The best shape of cluster for the extended Hubbard model on the checkerboard lattice at n = 1

Spin-½ electrons move on an infinite two-dimensional lattice with sites A and B in each cell. Each cell's bonds, with the far end's cell offset in brackets, are of two types:
  α (sides): A–B, A–B(1,0), B–A(0,1), A–B(1,−1), with t = 1, V = 1
  β (diagonals): A–A(1,0), B–B(0,1), with t = 0.5, V = 0.5
Each site has six bonds.

  H = Σ_bonds [−t T_ij + V q_i q_j] + Σ_sites (U/2) q_i²,

with T_ij = Σ_σ (c†_iσ c_jσ + h.c.) and q_i = n_i − 1. Here U = 4. There is n = 1 electron per site, and e is the ground-state energy per site.

Which of these clusters of five sites gives the highest lower bound on e? Sites are named by position, so B10 is site B of cell (1,0).
  (a) A00 B00 B01 B02 B03
  (b) A03 B10 B11 B12 A13
  (c) A02 B10 B11 B12 B13
  (d) A00 B00 A01 B01 A10
  (e) A00 B00 A01 B01 A02
  (f) A00 A01 A10 B10 A11
  (g) A00 B00 A01 B01 B10
  (h) A02 B10 B11 A12 B12
  (i) A01 B01 B10 A11 B11

Bounds are rounded outwards (lower ones down, upper ones up), and a tiny safety margin can shift even round values. Gaps come from the printed numbers.

Averaging a ground state over the lattice's symmetries keeps its energy and gives equivalent terms equal means. All sites are equivalent. So if a cluster operator h has the same total coefficient, for each type of term, as one cell of H − μ Σ q_i, then 2e = ⟨h⟩, which is at least the lowest level λ of h over all sectors of particle number and Sᶻ. Each bound has its own best μ, and a cluster's means refer to a mixture of the lowest states of h with the right density. A cell has four α bonds and two β bonds, so with the sites numbered as listed, equal weights are:
cluster | bonds | shape | weight of a bond (α, β) | of a site
(a) | α 12, β 23 34 45 | path | 4, 2/3 | 2/5
(b) | α 14 45, β 15 23 34 | triangle, two dangling sites | 2, 2/3 | 2/5
(c) | α 13 14, β 23 34 45 | triangle, two dangling sites | 2, 2/3 | 2/5
(d) | α 12 23 34, β 15 24 | triangle, two dangling sites | 4/3, 1 | 2/5
(e) | α 12 23 34 45, β 24 | triangle, two dangling sites | 1, 2 | 2/5
(f) | α 14 24 34 45, β 13 25 | two triangles | 1, 1 | 2/5
(g) | α 12 15 23 34 35, β 24 | triangle, 4-ring | 4/5, 2 | 2/5
(h) | α 13 15 34 45, β 14 23 35 | four triangles, one dangling site | 1, 2/3 | 2/5
(i) | α 12 13 15 34 45, β 14 35 | four triangles, one dangling site | 4/5, 1 | 2/5

Upper bounds come from trial states. Uncorrelated sites, filled at random so as to minimize just the on-site terms, have energy 0. A Hartree–Fock state (local spins up to 0.26, hardly any net spin) gives e ≤ −0.9482. Separate strips holding 7/9 of the bonds, in matrix-product states of bond dimension 50, give e ≤ −0.8518. A gap is the distance from a lower bound to −0.9482, relative to the energy 0.9482 gained over the uncorrelated sites.

Each bound is at its best μ. N lists the particle numbers in one optimal mixture, with uncertified probabilities.
cluster | equal weights | optimized weights | gap | N | seconds
(a) | −4.8646 | −4.1073 | 333% | 3 (0.29), 5 (0.24), 6 (0.34), 7 (0.12), others (0.01) | 0.3
(b) | −3.0273 | −2.4263 | 156% | 2 (0.011), 3 (0.089), 4 (0.140), 5 (0.611), 6 (0.045), 7 (0.006), 8 (0.098) | 0.3
(c) | −3.0352 | −2.4405 | 157% | 4 (0.07), 5 (0.86), 6 (0.07) | 0.2
(d) | −2.9071 | −2.3671 | 150% | 4 (0.22), 5 (0.56), 6 (0.22) | 0.3
(e) | −2.4899 | −2.2491 | 137% | 4 (0.06), 5 (0.88), 6 (0.06) | 0.2
(f) | −1.9863 | −1.9164 | 102% | 4 (0.16), 5 (0.68), 6 (0.16) | 0.1
(g) | −2.1952 | −1.9603 | 107% | 3 (0.016), 4 (0.006), 5 (0.939), 6 (0.039) | 0.4
(h) | −1.8331 | −1.6366 | 73% | 4 (0.14), 5 (0.72), 6 (0.14) | 0.2
(i) | −1.8251 | −1.5288 | 61% | 4 (0.137), 5 (0.756), 6 (0.077), 7 (0.030) | 0.2

Cluster (i) is best either way. Here a cluster with more bonds always gives the better optimized bound. Reweighting helps (a) most, by 0.7573.

The weights of (a), at μ = 0, round to
  h = −4 T_12 − T_23 + 1.86 q_1² + 2.07 q_2² + 0.07 q_3² + 4 q_1 q_2 + q_2 q_3.
With 0, 1, 2, … electrons the lowest levels are about 9.00, −1.57, −8.213, −8.215, −8.215, −8.215, −8.215, −8.215, −8.213, −1.57, 9.00. The proved minimum gives e ≥ −8.2155/2 ≥ −4.1078. A separate certificate, not shown, has less rounded coefficients, and its own minimum over all particle numbers gives −4.1073.

The weights of (h), at μ = 0.16, round to
  h = −2.03(T_13 + T_34)/2 − 1.97(T_15 + T_45)/2 − 0.5 T_14 − 0.5 T_35 + 1.94(q_1² + q_4²)/2 + 0.01 q_2² + 1.11 q_3² + 0.94 q_5² + 2.01(q_1 q_3 + q_3 q_4)/2 + 1.99(q_1 q_5 + q_4 q_5)/2 + 0.19 q_1 q_4 + 0.41 q_2 q_3 + 0.4 q_3 q_5 − 0.16(q_1 + q_4)/2 − 0.08 q_3 − 0.08 q_5.
The levels are about 9.32, 3.31, −1.66, −3.08, −3.275, −3.272, −3.276, −2.28, −0.10, 3.78, 8.68. The proved minimum gives e ≥ −3.2764/2 = −1.6382. A separate certificate with less rounded coefficients gives −1.6366.

For (i), at μ = 0.9, h is the sum over rows of the coefficient times the average of the operators.
operators | equal share | mean at equal shares (uncertified) | optimized coefficient, rounded
T_ij on α bonds, total −4:
  T_12 | 1/5 | 1.72 | −0.26
  T_13, T_15 | 2/5 | 0.61 | −2.15
  T_34, T_45 | 2/5 | 1.22 | −1.59
T_ij on β bonds, total −1:
  T_14 | 1/2 | 0.26 | −0.51
  T_35 | 1/2 | 0.07 | −0.49
q_i², total 4:
  q_1² | 1/5 | 0.43 | 2.32
  q_2² | 1/5 | 0.40 | 0
  q_3², q_5² | 2/5 | 0.30 | 1
  q_4² | 1/5 | 0.44 | 0.68
q_i q_j on α bonds, total 4:
  q_1 q_2 | 1/5 | −0.32 | 1.01
  q_1 q_3, q_1 q_5 | 2/5 | −0.06 | 2
  q_3 q_4, q_4 q_5 | 2/5 | −0.18 | 0.99
q_i q_j on β bonds, total 1:
  q_1 q_4 | 1/2 | 0.01 | 1.25
  q_3 q_5 | 1/2 | −0.07 | −0.25
q_i, total −1.8:
  q_1 | 1/5 | −0.06 | −0.46
  q_2 | 1/5 | 0.18 | 0.02
  q_3, q_5 | 2/5 | 0.04 | −0.92
  q_4 | 1/5 | −0.19 | −0.44
The levels are about 10.80, 3.11, −1.66, −2.99, −3.065, −3.057, −3.056, −3.055, −2.11, 0.65, 7.20. The proved minimum gives e ≥ −3.0646/2 = −1.5323. A separate certificate with less rounded coefficients gives −1.5288. Equal weights let ⟨T_12⟩ exceed ⟨T_13⟩ by 1.11, and the optimum brings both to about 0.96.

The gap 0.5806 of (i) splits among the terms of H by the difference of their uncertified means:
term | coefficient per site | mean in the bound | in the best trial state | part of the gap
T_ij on α bonds | −2 | 0.95896 | 0.72393 | 0.470
T_ij on β bonds | −0.5 | 0.01917 | 0.17294 | −0.077
q_i² | 2 | 0.33195 | 0.36123 | 0.059
q_i q_j on α bonds | 2 | −0.12583 | −0.06551 | 0.121
q_i q_j on β bonds | 0.5 | −0.02694 | −0.01065 | 0.008

Two shapes can share H, each adding its own λ. Pairing (i) with (f) gives −1.4978, and pairing it with (a), (b), (c), (d), (e), (g) or (h) gains nothing at this precision.

Result: −1.4978 ≤ e ≤ −0.9482, a gap of 58%. The lower bound comes from pairing (i) with (f), by a separate certificate that is not shown.

With U and V set to zero, the optimized bounds become (a) −4.1232, (b) −2.8285, (c) −2.8285, (d) −2.8285, (e) −2.7403, (f) −2.5001, (g) −2.5001, (h) −2.0001 and (i) −2.0001, so now (h) and (i) tie for best.